A sum of squares for free fermions on a graph of eight sites and eight bonds

The c are fermion operators, and n = c†c. There are N particles. Enclose the lowest eigenvalue E₀ of
  (a) H = −(c†₁c₂ + c†₂c₃ + c†₂c₄ + c†₃c₅ + c†₃c₆ + c†₄c₆ + c†₄c₇ + c†₆c₈ + h.c.); N = 6
  (b) H = −n₂ − n₃ − n₄ − n₆ − (c†₁c₂ + c†₂c₃ + c†₂c₄ + c†₃c₅ + c†₃c₆ + c†₄c₆ + c†₄c₇ + c†₆c₈ + h.c.); N = 6

Bounds are rounded outwards (lower ones down, upper ones up). Unless stated otherwise, percentages come from the rounded numbers as printed.

(a) The aim is to write the energy as a constant plus squares A†A, whose means cannot be negative. H is unchanged by complex conjugation and the site permutations (1 5 8 7)(2 3 6 4) and (1 8)(2 6). Average the ground state over the group that these generate, and write ≃ between operators that then have equal means. Then H ≃ −8c†₁c₂ − 8c†₂c₃. Take
  A₁ = 2c₁ − 4c₂ + 4c₃ + 4c₄ − 2c₅ − 3c₆ − 2c₇ + c₈
    A₁†A₁ = 4n₁ + 16n₂ + 16n₃ + 16n₄ + 4n₅ + 9n₆ + 4n₇ + n₈ − (8c†₁c₂ − 8c†₁c₃ − 8c†₁c₄ + 4c†₁c₅ + 6c†₁c₆ + 4c†₁c₇ − 2c†₁c₈ + 16c†₂c₃ + 16c†₂c₄ − 8c†₂c₅ − 12c†₂c₆ − 8c†₂c₇ + 4c†₂c₈ − 16c†₃c₄ + 8c†₃c₅ + 12c†₃c₆ + 8c†₃c₇ − 4c†₃c₈ + 8c†₄c₅ + 12c†₄c₆ + 8c†₄c₇ − 4c†₄c₈ − 6c†₅c₆ − 4c†₅c₇ + 2c†₅c₈ − 6c†₆c₇ + 3c†₆c₈ + 2c†₇c₈ + h.c.) ≃ 13n₁ + 57n₂ − 54c†₁c₂ + 104c†₁c₃ − 24c†₁c₅ − 52c†₁c₆ + 12c†₁c₈ − 112c†₂c₃ + 56c†₂c₆
  A₂ = 4c†₂ + 13c†₄ + 4c†₆ + 13c†₇ − c†₈
    A₂†A₂ = 371 − 16n₂ − 169n₄ − 16n₆ − 169n₇ − n₈ − (52c†₂c₄ + 16c†₂c₆ + 52c†₂c₇ − 4c†₂c₈ + 52c†₄c₆ + 169c†₄c₇ − 13c†₄c₈ + 52c†₆c₇ − 4c†₆c₈ − 13c†₇c₈ + h.c.) ≃ 371 − 170n₁ − 201n₂ − 330c†₁c₂ − 182c†₁c₃ + 26c†₁c₅ + 8c†₁c₆ − 208c†₂c₃ − 32c†₂c₆
  A₃ = 3c†₂ + 3c†₄ − 4c†₅ + 2c†₆
    A₃†A₃ = 38 − 9n₂ − 9n₄ − 16n₅ − 4n₆ − (9c†₂c₄ − 12c†₂c₅ + 6c†₂c₆ − 12c†₄c₅ + 6c†₄c₆ − 8c†₅c₆ + h.c.) ≃ 38 − 16n₁ − 22n₂ + 40c†₁c₃ + 24c†₁c₆ − 30c†₂c₃ − 12c†₂c₆
  (Σn − 6) ≃ −6 + 4n₁ + 4n₂, whose mean is 0
Let W = A₁†A₁ + A₂†A₂ + 2A₃†A₃ + 47(Σn − 6), and compare it with the energy term by term:
operator | coefficient in W | in 48H
c†₁c₂ | −54 − 330 = −384 | −384
c†₂c₃ | −112 − 208 + 2·(−30) = −380 | −384
n₁ | 13 − 170 + 2·(−16) + 47·4 = −1 | 0
c†₁c₃ | 104 − 182 + 2·40 = 2 | 0
c†₁c₅ | −24 + 26 = 2 | 0
c†₁c₆ | −52 + 8 + 2·24 = 4 | 0
c†₁c₈ | 12 | 0
n₂ | 57 − 201 + 2·(−22) + 47·4 = 0 | 0
c†₂c₆ | 56 − 32 + 2·(−12) = 0 | 0
1 | 371 + 2·38 + 47·(−6) = 165 | 0
So 48H ≃ W − 165 + n₁ − 2c†₁c₃ − 2c†₁c₅ − 4c†₁c₆ − 12c†₁c₈ − 4c†₂c₃. As ⟨W⟩ ≥ 0 and products of n's have means in [0, 1] and the other terms in [−½, ½], E₀ ≥ (−165 − 1 − 1 − 2 − 6 − 2)/48 = −59/16 = −3.6875.

For an upper bound, take the product (unnormalized; a ket lists its sites' occupations, and its own creation operators stand in the order of those sites):
  2|1110⟩ + 3|1101⟩ + 3|1011⟩ + 2|0111⟩ on sites 1, 2, 3 and 5, with ⟨c†₁c₂⟩ = ⟨c†₃c₅⟩ = 3/13, ⟨c†₂c₃⟩ = 9/26
  2|1110⟩ + 2|1101⟩ − 3|1011⟩ − 3|0111⟩ on sites 4, 6, 7 and 8, with ⟨c†₄c₆⟩ = 9/26, ⟨c†₄c₇⟩ = ⟨c†₆c₈⟩ = 3/13
The blocks are created one after another. Between two of them, hopping has mean 0, and densities are independent. This gives −8·(3/13) − 4·(9/26) = −42/13 from the hopping. So ⟨H⟩ = −42/13 ≤ −3.2307.

Hence −3.6875 ≤ E₀ ≤ −3.2307, a gap of 14% of the energy that the trial state gains by hopping (3.231). Numerically (uncertified) E₀ ≈ −3.4142, so the lower bound has 60% of the slack. Of the unrounded lower bound's slack in the ground state, in shares rounded to add up, the squares in turn hold 9%, 2%, 4%, and the leftover terms 85%.

(b) Average as before. Then H ≃ −4n₂ − 8c†₁c₂ − 8c†₂c₃. Take
  A₁ = 2c₁ − 4c₂ + 2c₃ + 2c₄ − 2c₅ − 3c₆ − 2c₇ + 2c₈
    A₁†A₁ = 4n₁ + 16n₂ + 4n₃ + 4n₄ + 4n₅ + 9n₆ + 4n₇ + 4n₈ − (8c†₁c₂ − 4c†₁c₃ − 4c†₁c₄ + 4c†₁c₅ + 6c†₁c₆ + 4c†₁c₇ − 4c†₁c₈ + 8c†₂c₃ + 8c†₂c₄ − 8c†₂c₅ − 12c†₂c₆ − 8c†₂c₇ + 8c†₂c₈ − 4c†₃c₄ + 4c†₃c₅ + 6c†₃c₆ + 4c†₃c₇ − 4c†₃c₈ + 4c†₄c₅ + 6c†₄c₆ + 4c†₄c₇ − 4c†₄c₈ − 6c†₅c₆ − 4c†₅c₇ + 4c†₅c₈ − 6c†₆c₇ + 6c†₆c₈ + 4c†₇c₈ + h.c.) ≃ 16n₁ + 33n₂ − 44c†₁c₂ + 88c†₁c₃ − 32c†₁c₅ − 44c†₁c₆ + 16c†₁c₈ − 56c†₂c₃ + 32c†₂c₆
  A₂ = c†₁ + c†₅ + c†₇ + c†₈
    A₂†A₂ = 4 − n₁ − n₅ − n₇ − n₈ − (c†₁c₅ + c†₁c₇ + c†₁c₈ + c†₅c₇ + c†₅c₈ + c†₇c₈ + h.c.) ≃ 4 − 4n₁ − 8c†₁c₅ − 4c†₁c₈
  A₃ = 3c†₁ + 5c†₂ + c†₃ + 2c†₄ − c†₅
    A₃†A₃ = 40 − 9n₁ − 25n₂ − n₃ − 4n₄ − n₅ − (15c†₁c₂ + 3c†₁c₃ + 6c†₁c₄ − 3c†₁c₅ + 5c†₂c₃ + 10c†₂c₄ − 5c†₂c₅ + 2c†₃c₄ − c†₃c₅ − 2c†₄c₅ + h.c.) ≃ 40 − 10n₁ − 30n₂ − 28c†₁c₂ − 8c†₁c₃ + 6c†₁c₅ + 4c†₁c₆ − 30c†₂c₃ − 4c†₂c₆
  (Σn − 6) ≃ −6 + 4n₁ + 4n₂, whose mean is 0
Let W = A₁†A₁ + 4A₂†A₂ + 11A₃†A₃ + 28(Σn − 6):
operator | in W | in 48H
c†₁c₂ | −44 + 11·(−28) = −352 | −384
c†₂c₃ | −56 + 11·(−30) = −386 | −384
n₂ | 33 + 11·(−30) + 28·4 = −185 | −192
n₁ | 16 + 4·(−4) + 11·(−10) + 28·4 = 2 | 0
c†₁c₃ | 88 + 11·(−8) = 0 | 0
c†₁c₅ | −32 + 4·(−8) + 11·6 = 2 | 0
c†₁c₆ | −44 + 11·4 = 0 | 0
c†₁c₈ | 16 + 4·(−4) = 0 | 0
c†₂c₆ | 32 + 11·(−4) = −12 | 0
1 | 4·4 + 11·40 + 28·(−6) = 288 | 0
So 48H ≃ W − 288 − 2n₁ − 7n₂ − 32c†₁c₂ − 2c†₁c₅ + 2c†₂c₃ + 12c†₂c₆. Thus E₀ ≥ (−288 − 2 − 7 − 16 − 1 − 1 − 6)/48 = −107/16 = −6.6875.

For an upper bound, take the product:
  |1110⟩ + |1101⟩ + |1011⟩ + |0111⟩ on sites 1, 2, 3 and 5, with ⟨c†₁c₂⟩ = ⟨c†₂c₃⟩ = ⟨c†₃c₅⟩ = 1/4, ⟨n₂⟩ = ⟨n₃⟩ = 3/4
  |1110⟩ + |1101⟩ − |1011⟩ − |0111⟩ on sites 4, 6, 7 and 8, with ⟨c†₄c₆⟩ = ⟨c†₄c₇⟩ = ⟨c†₆c₈⟩ = 1/4, ⟨n₄⟩ = ⟨n₆⟩ = 3/4
This gives −12·(1/4) = −3 from the hopping and −4·(3/4) = −3 from the site terms. So ⟨H⟩ = −6.

Hence −6.6875 ≤ E₀ ≤ −6, a gap of 23% of the energy that the trial state gains by hopping (3). Numerically E₀ ≈ −6.2361, so the lower bound has 66% of the slack. The squares hold 14%, 0%, 3%, and the leftover terms 83%.